Width of the second band of the optical superlattice 8 cos 6x − 15 cos 8x

An atom on the infinite line has H = −d²/dx² + V with V = 8 cos 6x − 15 cos 8x, of period π, in recoil units. Bound the width of band 2, counting the lowest as 1.

Bounds are rounded outwards (lower ones down, upper ones up). Percentages, and bounds on the width for this V, come from the printed numbers.

V is even, so by Floquet theory gap n lies between the levels aₙ and bₙ that grow out of cos nx and sin nx. Band 2 runs from max(a₁, b₁) to min(a₂, b₂), and bounding all four as below shows that these are a₁ and a₂. Adding the amplitudes gives V ≥ v = −23.

a₁ is the lowest level among cos x, cos 3x, cos 5x, …, where
V cos x = 4 cos 5x − 3.5 cos 7x − 7.5 cos 9x
V cos 3x = 4 cos 3x − 7.5 cos 5x + 4 cos 9x − 7.5 cos 11x
V cos 5x = 4 cos x − 7.5 cos 3x + 4 cos 11x − 7.5 cos 13x
V cos 7x = −3.5 cos x + 4 cos 13x − 7.5 cos 15x
V cos 9x = −7.5 cos x + 4 cos 3x + 4 cos 15x − 7.5 cos 17x
Twice the mean of f(H − E)g, for f and g up to cos 9x, is the matrix

  [1 − E, 0, 4, −3.5, −7.5]
  [0, 13 − E, −7.5, 0, 4]
  [4, −7.5, 25 − E, 0, 0]
  [−3.5, 0, 0, 49 − E, 0]
  [−7.5, 4, 0, 0, 81 − E]

At E = −0.76 its pivots in Gaussian elimination (exact in sign) are 1.76, 13.8, 12.6, 37.8 and −0.144. As one is negative, min–max gives a₁ < −0.76. On the omitted waves H − E ≥ q² + v − E, where q ≥ 11 is the wave number. So the Schur complement is at least the matrix minus Σ uuᵀ/(q² + v − E), with u each wave's column of couplings. For the lower bound take E = −0.79:

omitted | u | denominator
cos 11x | (0, −7.5, 4, 0, 0) | 121 − 23 + 0.79 = 98.79
cos 13x | (0, 0, −7.5, 4, 0) | 169 − 23 + 0.79 = 146.79
cos 15x | (0, 0, 0, −7.5, 4) | 225 − 23 + 0.79 = 202.79
cos 17x | (0, 0, 0, 0, −7.5) | 289 − 23 + 0.79 = 266.79

The entries that change are
(2, 2): 13.79 − 56.25/98.79 ≈ 13.2206
(2, 3): −7.5 + 30/98.79 ≈ −7.1963
(3, 3): 25.79 − 16/98.79 − 56.25/146.79 ≈ 25.2448
(3, 4): 0 + 30/146.79 ≈ 0.2044
(4, 4): 49.79 − 16/146.79 − 56.25/202.79 ≈ 49.4036
(4, 5): 0 + 30/202.79 ≈ 0.1479
(5, 5): 81.79 − 16/202.79 − 56.25/266.79 ≈ 81.5003

The pivots become 1.79, 13.2, 12.4, 37.4 and 0.718. As none is negative, a₁ ≥ −0.79.

a₂ is the second level among 1, cos 2x, cos 4x, …, where
V × 1 = 8 cos 6x − 15 cos 8x
V cos 2x = 4 cos 4x − 7.5 cos 6x + 4 cos 8x − 7.5 cos 10x
V cos 4x = 4 cos 2x − 7.5 cos 4x + 4 cos 10x − 7.5 cos 12x
V cos 6x = 4 − 7.5 cos 2x + 4 cos 12x − 7.5 cos 14x
V cos 8x = −7.5 + 4 cos 2x + 4 cos 14x − 7.5 cos 16x
Up to cos 8x the matrix is

  [−2E, 0, 0, 8, −15]
  [0, 4 − E, 4, −7.5, 4]
  [0, 4, 8.5 − E, 0, 0]
  [8, −7.5, 0, 36 − E, 0]
  [−15, 4, 0, 0, 64 − E]

At E = 0.98 its pivots are −1.96, 3.02, 2.22, 4.64 and −4.47. As two are negative, a₂ < 0.98. For the lower bound take E = 0.13:

omitted | u | denominator
cos 10x | (0, −7.5, 4, 0, 0) | 100 − 23 − 0.13 = 76.87
cos 12x | (0, 0, −7.5, 4, 0) | 144 − 23 − 0.13 = 120.87
cos 14x | (0, 0, 0, −7.5, 4) | 196 − 23 − 0.13 = 172.87
cos 16x | (0, 0, 0, 0, −7.5) | 256 − 23 − 0.13 = 232.87

The entries that change are
(2, 2): 3.87 − 56.25/76.87 ≈ 3.13825
(2, 3): 4 + 30/76.87 ≈ 4.39027
(3, 3): 8.37 − 16/76.87 − 56.25/120.87 ≈ 7.69648
(3, 4): 0 + 30/120.87 ≈ 0.24820
(4, 4): 35.87 − 16/120.87 − 56.25/172.87 ≈ 35.41224
(4, 5): 0 + 30/172.87 ≈ 0.17354
(5, 5): 63.87 − 16/172.87 − 56.25/232.87 ≈ 63.53589

The pivots become −0.260, 3.14, 1.55, 189 and 2.67. As only one is negative, a₂ ≥ 0.13.

So 0.89 ≤ a₂ − a₁ ≤ 1.77. With other numbers of waves in each sector:

waves | a₁ | a₂ | uncertainty/width | time
2 | [−5.1, 1.1] | [−8, 5] | 1760% | 2 ms
3 | [−1.3, 0.3] | [−0.2, 1.7] | 321% | 3 ms
4 | [−1.1, 0.0] | [0.09, 1.02] | 186% | 2 ms
5 | [−0.784, −0.761] | [0.13, 0.98] | 80% | 2 ms
6 | [−0.784, −0.761] | [0.29, 0.40] | 12% | 2 ms
7 | [−0.7807, −0.7786] | [0.3103, 0.3135] | 0.49% | 2 ms
8 | [−0.7807, −0.7787] | [0.3105, 0.3121] | 0.33% | 2 ms
9 | [−0.780524, −0.780506] | [0.3105, 0.3121] | 0.15% | 2 ms
10 | [−0.780524, −0.780507] | [0.31060, 0.31071] | 0.012% | 2 ms
11 | [−0.78052227, −0.78052163] | [0.3106099, 0.3106116] | 0.00021% | 2 ms

The width therefore lies in [1.09113153, 1.09113387], about 36% of the free value 4 − 1.

A band's Wannier function is centred on x = 0 if its two edges have the same parity, and on π/2 otherwise (Kohn, Zak). Certified with up to 24 waves, and rounded outwards:

band | bottom | top | centre
1 | a₀ ≥ −3.38 | b₁ ≤ −3.21 | π/2
2 | a₁ ≥ −0.79 | a₂ ≤ 0.32 | 0
3 | b₂ ≥ 0.92 | b₃ ≤ 2.21 | 0
4 | a₃ ≥ 9.34 | a₄ ≤ 10.10 | 0

Changing one amplitude:

amplitude of cos 8x | width of band 2
15 | [0.720, 0.721]
0 | [2.50, 2.51]
−7.5 | [1.65, 1.66]
−15 | [1.09, 1.10]
−30 | [0.473, 0.474]
−45 | [0.194, 0.195]